Relaxation rate of a birth–death process with division

A count n = 0, 1, 2, … rises by one at rate b(n) = 6 + 2n (inflow + division) and falls by one at rate d(n) = 0.25n(n − 1) + 6n/(n² + 25) (pairwise competition + substrate-inhibited removal). Bound the generator's gap Δ, with no cut-off on n.

Bounds are rounded outwards (lower ones down, upper ones up), and the constant B in Hardy's inequality is rounded up. Percentages come from the printed bounds.

For any observable f, the differences f(n+1) − f(n) decay under a tridiagonal matrix whose row n is −d(n), a(n) = b(n) + d(n+1), −b(n+1). Constants drop out, so its lowest level is Δ. A positive trial vector with successive ratios v(n) gives Chen's Barta-type bound Δ ≥ inf κ(n), κ = a(n) − d(n)/v(n−1) − b(n+1)v(n).
With v = 1, κ = (n⁵ − 2n⁴ + 43n³ − 166n² + 438n − 2300)/[2(n² + 25)(n² + 2n + 26)], and runs −23/13, −1.32, −0.884, −0.444, 3/205, 0.490, …. Its least value is at n = 0, and gives no bound.

From π(n+1)/π(n) = b(n)/d(n+1), the equilibrium π runs 2.7×10⁻⁶, 0.000069, 0.00060, 0.0030, 0.010, 0.025, 0.049, 0.080, 0.110, 0.131, 0.137, 0.127, 0.107, 0.081, 0.057, 0.036, 0.022, 0.012, 0.0063, 0.0031, …, with median 10. Hardy's inequality gives Δ ≥ 1/(4B), where B is the largest product of a tail's probability and the resistance Σ1/(πb) between it and the median. From the unrounded π, the largest on each side are 0.1680 × 1.354 for n ≤ 7 and 0.2199 × 0.8741 for n ≥ 13. So Δ ≥ 1/(4 × 0.228) ≥ 1.09.

To force κ ≥ x, take p(n) = b(n+1)v(n) from the pivots p(n) = a(n) − x − b(n)d(n)/p(n−1). Long values of b, d and a are shown to five digits, but used unrounded:
n | b | d | a | p at x = 2.72, rounded down | at 2.73, up
0 | 6 | 0 | 81/13 | 3.5107 | 3.5008
1 | 8 | 3/13 | 517/58 | 5.6679 | 5.6565
2 | 10 | 53/58 | 409/34 | 7.6971 | 7.684
3 | 12 | 69/34 | 639/41 | 9.7014 | 9.6861
4 | 14 | 147/41 | 19.6 | 11.705 | 11.688
5 | 16 | 5.6 | 2939/122 | 13.715 | 13.695
6 | 18 | 987/122 | 2151/74 | 15.729 | 15.705
7 | 20 | 819/74 | 3074/89 | 17.746 | 17.716
8 | 22 | 1294/89 | 2147/53 | 19.764 | 19.725
9 | 24 | 981/53 | 46.98 | 21.783 | 21.73
10 | 26 | 22.98 | 7877/146 | 23.803 | 23.727
11 | 28 | 4081/146 | 61.426 | 25.825 | 25.711
12 | 30 | 5649/169 | 6732/97 | 27.852 | 27.671
13 | 32 | 3822/97 | 77.880 | 29.889 | 29.584
14 | 34 | 45.880 | 86.86 | 31.949 | 31.402
15 | 36 | 52.86 | 96.342 | 34.059 | 33.012
16 | 38 | 60.342 | 106.32 | 36.281 | 34.136
17 | 40 | 68.325 | 116.81 | 38.76 | 34.018
18 | 42 | 76.809 | 127.80 | 41.845 | 30.234
19 | 44 | 85.795 | 11839/85 | 46.348 | 11.694
20 | 46 | 8099/85 | 151.27 | – | −226.26
As p(19) ≥ b(20), continue with v = 1. Then κ(20 + j) − 2.72 ≥ (25j⁵ + 2314j⁴ + 85923j³ + 1590694j² + 14572310j + 52166700)/[50(j² + 40j + 425)(j² + 42j + 466)] ≥ 0, so Δ ≥ 2.72. The pivot −226.26 shows that a finite block has a level at or below 2.73, so Δ ≤ 2.73.

The same two tests, with x optimized:
pivots kept | tail v | Δ ≥ | Δ ≤ | width over the best upper bound | seconds
4 | 1 | none | 5.17 | – | 0.2
8 | 1 | 1.07 | 4.29 | 118% | 0.2
12 | 1 | 2.27 | 3.34 | 39% | 0.2
15 | 1 | 2.636 | 2.92 | 10% | 0.2
19 | 1 | 2.7182 | 2.741 | 0.84% | 0.2
23 | 1 | 2.72228 | 2.72299 | 0.026% | 0.2
27 | 1 | 2.72237 | 2.72239 | <0.001% | 0.2

So 2.72237 ≤ Δ ≤ 2.72239, a width of under 0.001% of the upper bound. Hardy reaches 40% of that bound. The test function n has ⟨b⟩/Var n ≈ 26.6/8.57, about 1.14 times that bound (uncertified).